Stark shift of methanesulfonic acid at 50 kV/cm

Treat methanesulfonic acid (SMILES CS(=O)(=O)O), with the dihedral C–S–O–H near 120°, as a rigid rotor with principal axes a, b and c, ignoring nuclear spin and any torsion or inversion (whose tunnelling can average away a component of a real dipole). Its calculated dipole (B3LYP/def2-SVPD) is 2 D along the a axis, 3.08 D along the b axis and 0.27 D along the c axis. With no angular momentum about the field, a state is a function of the field's direction n = (x, y, z) in the frame (a, b, c). In GHz, with its rounded rotational constants, a coupling of 0.5034 per D·kV/cm and L = −i n×∇ on the unit sphere,

H = 4.683 L_x² + 4.428 L_y² + 4.321 L_z² − 50.3x − 77.5y − 6.8z.

Bound its lowest eigenvalue E, and how well 50 kV/cm orients the dipole. All claims are about this model, not about experiment.

Bounds, including derived ones and any figure marked "at least", are rounded outwards (lower ones down, upper ones up), and the field term's minimum is rounded down. Gaps and percentages come from the printed bounds.

The field term alone gives E ≥ −92.6423. To use the kinetic energy, take Barta's bound E ≥ min Hψ/ψ with ψ = exp(k·n). The linear part of this local energy is (8.749k_x − 50.3)x + (9.004k_y − 77.5)y + (9.111k_z − 6.8)z, and the rest is −4.683(n×k)_x² − 4.428(n×k)_y² − 4.321(n×k)_z². Cancelling the linear part, with k ≈ (5.75, 8.61, 0.746), proves E ≥ −496, worse than before. The better choice k = (1.6, 2.44, 0.213) has

Hψ/ψ ≈ −36.302x − 55.53y − 4.859z − 25.926x² + 33.738xy + 3.018xz − 11.274y² + 4.868yz − 39.216z².

Add 39.45(x² + y² + z² − 1), which is zero, and complete the squares:

13.52(x + 1.247y + 0.1116z − 1.342)² + 7.133(y + 0.07731z − 0.7183)² + 0.02259(z − 0.361)² − 67.495.

Done in exact fractions, this gives E ≥ −67.50.

From above, k = (1.76, 2.7, 0.24) has |⟨n⟩| = coth 2|k| − 1/(2|k|) = 0.8452973, with |k| = 3.231903, and energy (0.8452973/3.231903)(4.3745·1.76² + 4.502·2.7² + 4.5555·0.24² − 50.3·1.76 − 77.5·2.7 − 6.8·0.24). Hence E ≤ −66.113.

For a convergent ladder, keep the spherical harmonics up to J, and within the rest replace the field term by its minimum, about −92.6423. That lowers H and leaves only shell J + 1 coupled; higher shells lie above 4.321(J + 2)(J + 3) − 92.6423. At J = 0 the coupled levels solve E = −50.3²/[3(−83.89 − E)] − 77.5²/[3(−83.64 − E)] − 6.8²/[3(−83.53 − E)], and the bound is the least of all these.

J | lower | Ritz (upper) | gap/|E| | time
0 | −110 | 0 | 166% | 4 ms
1 | −97 | −49 | 73% | 5 ms
2 | −78 | −62 | 24% | 5 ms
3 | −67.2 | −65.6 | 2.4% | 6 ms
4 | −66.206 | −66.120 | 0.13% | 7 ms
5 | −66.1661 | −66.1626 | 0.0053% | 8 ms
6 | −66.164844 | −66.164757 | 0.00013% | 10 ms
7 | −66.164820 | −66.164817 | 4.5×10⁻⁶% | 10 ms

So the exponentials miss E by 2.0% from below and 0.078% from above, and the ladder passes them at J = 3 and J = 4. Second-order perturbation theory, −(50.3²/8.749 + 77.5²/9.004 + 6.8²/9.111)/3 = −320, is too low by at least 250. Harmonic libration about the field, with quanta 28.30 and 29.22, gives half their sum less 92.6423, or −63.88, too high by at least 2.2. Taken alone, the dipole along a gives [−31.579, −31.578], the dipole along b gives [−53.394, −53.393] and the dipole along c gives [−1.5123, −1.5122]; their sum is too low by at least 20.

E is concave in the field, and its slope against the relative field is −√(50.3² + 77.5² + 6.8²)⟨cos⟩, for the angle between dipole and field. At 49.5 and 50.5 kV/cm it is at least −65.38284 and −66.94753, against at most −66.16481 midway. So (−65.38284 + 66.16481)/0.01 ≤ √(50.3² + 77.5² + 6.8²)⟨cos⟩ ≤ (−66.16481 + 66.94753)/0.01, and for methanesulfonic acid ⟨cos⟩ lies in [0.84407, 0.84489]. The last Ritz state has ⟨n⟩ = (0.461, 0.705, 0.062), uncertified, for a dipole along (0.543, 0.837, 0.073). The next eigenvalue of this H, 8.749 above E without a field, lies in [−37.67366, −37.67363] by the last row's matrices, which is 28.4911 to 28.4912 above it.

Gaps and ratios use the printed bounds unless stated. Intermediate decimals and uncertified values are each rounded from full precision. The comparisons with E use the table's best bounds, which are tighter than the worked exponentials'.